Width of the second band of the optical superlattice −2.5 cos 2x + cos 4x

An atom on the infinite line has H = −d²/dx² + V with V = −2.5 cos 2x + cos 4x, of period π, in recoil units. Bound the width of band 2, counting the lowest as 1.

Bounds are rounded outwards (lower ones down, upper ones up). Percentages, and bounds on the width for this V, come from the printed numbers.

V is even, so by Floquet theory gap n lies between the levels aₙ and bₙ that grow out of cos nx and sin nx. Band 2 runs from max(a₁, b₁) to min(a₂, b₂), and bounding all four as below shows that these are b₁ and b₂. Subdividing the period proves V ≥ v = −1.79, against −3.5 from the amplitudes alone.

b₁ is the lowest level among sin x, sin 3x, sin 5x, …, where
V sin x = 1.25 sin x − 1.75 sin 3x + 0.5 sin 5x
V sin 3x = −1.75 sin x − 1.25 sin 5x + 0.5 sin 7x
V sin 5x = 0.5 sin x − 1.25 sin 3x − 1.25 sin 7x + 0.5 sin 9x
Twice the mean of f(H − E)g, for f and g up to sin 5x, is the matrix

  [2.25 − E, −1.75, 0.5]
  [−1.75, 9 − E, −1.25]
  [0.5, −1.25, 25 − E]

At E = 1.822 its pivots in Gaussian elimination (exact in sign) are 0.428, 0.0226 and −5.30. As one is negative, min–max gives b₁ < 1.822. On the omitted waves H − E ≥ q² + v − E, where q ≥ 7 is the wave number. So the Schur complement is at least the matrix minus Σ uuᵀ/(q² + v − E), with u each wave's column of couplings. For the lower bound take E = 1.821:

omitted | u | denominator
sin 7x | (0, 0.5, −1.25) | 49 − 1.79 − 1.821 = 45.389
sin 9x | (0, 0, 0.5) | 81 − 1.79 − 1.821 = 77.389

The entries that change are
(2, 2): 7.179 − 0.25/45.389 ≈ 7.1735
(2, 3): −1.25 + 0.625/45.389 ≈ −1.2362
(3, 3): 23.179 − 1.5625/45.389 − 0.25/77.389 ≈ 23.1413

The pivots become 0.429, 0.0348 and 4.01. As none is negative, b₁ ≥ 1.821.

b₂ is the lowest level among sin 2x, sin 4x, sin 6x, …, where
V sin 2x = −0.5 sin 2x − 1.25 sin 4x + 0.5 sin 6x
V sin 4x = −1.25 sin 2x − 1.25 sin 6x + 0.5 sin 8x
V sin 6x = 0.5 sin 2x − 1.25 sin 4x − 1.25 sin 8x + 0.5 sin 10x
Up to sin 6x the matrix is

  [3.5 − E, −1.25, 0.5]
  [−1.25, 16 − E, −1.25]
  [0.5, −1.25, 36 − E]

At E = 3.372 its pivots are 0.128, 0.421 and −0.675. As one is negative, b₂ < 3.372. For the lower bound take E = 3.371:

omitted | u | denominator
sin 8x | (0, 0.5, −1.25) | 64 − 1.79 − 3.371 = 58.839
sin 10x | (0, 0, 0.5) | 100 − 1.79 − 3.371 = 94.839

The entries that change are
(2, 2): 12.629 − 0.25/58.839 ≈ 12.6248
(2, 3): −1.25 + 0.625/58.839 ≈ −1.2394
(3, 3): 32.629 − 1.5625/58.839 − 0.25/94.839 ≈ 32.5998

The pivots become 0.129, 0.512 and 5.29. As none is negative, b₂ ≥ 3.371.

So 1.549 ≤ b₂ − b₁ ≤ 1.551. With other numbers of waves in each sector:

waves | b₁ | b₂ | uncertainty/width | time
1 | [1.68, 2.26] | [3.34, 3.51] | 48% | 2 ms
2 | [1.8212, 1.8233] | [3.3716, 3.3763] | 0.44% | 2 ms
3 | [1.82134, 1.82171] | [3.371844, 3.371913] | 0.028% | 2 ms
4 | [1.82135767, 1.82135771] | [3.37184631, 3.37184653] | 1.7×10⁻⁵% | 2 ms

The width therefore lies in [1.55048860, 1.55048886], about 52% of the free value 4 − 1. Against b₂ ≈ 3.371846319 (from a more precise calculation), the upper bound from three waves, 3.371912238, is 0.000065919 too high and the lower one, 3.371844175, is 0.000002144 too low. Using the smallest denominator throughout would leave it 0.000002360 too low. Aronszajn's projection of V − v on the same waves leaves it 0.000000920 too low.

A band's Wannier function is centred on x = 0 if its two edges have the same parity, and on π/2 otherwise (Kohn, Zak). Certified with up to 24 waves, and rounded outwards:

band | bottom | top | centre
1 | a₀ ≥ −0.617 | a₁ ≤ −0.316 | 0
2 | b₁ ≥ 1.821 | b₂ ≤ 3.372 | 0
3 | a₂ ≥ 4.928 | a₃ ≤ 8.954 | 0
4 | b₃ ≥ 9.309 | b₄ ≤ 16.037 | 0

Changing one amplitude:

amplitude of cos 4x | width of band 2
−1 | [2.01, 2.02]
0 | [1.84, 1.85]
0.5 | [1.69, 1.70]
1 | [1.55, 1.56]
2 | [1.30, 1.31]
3 | [1.10, 1.11]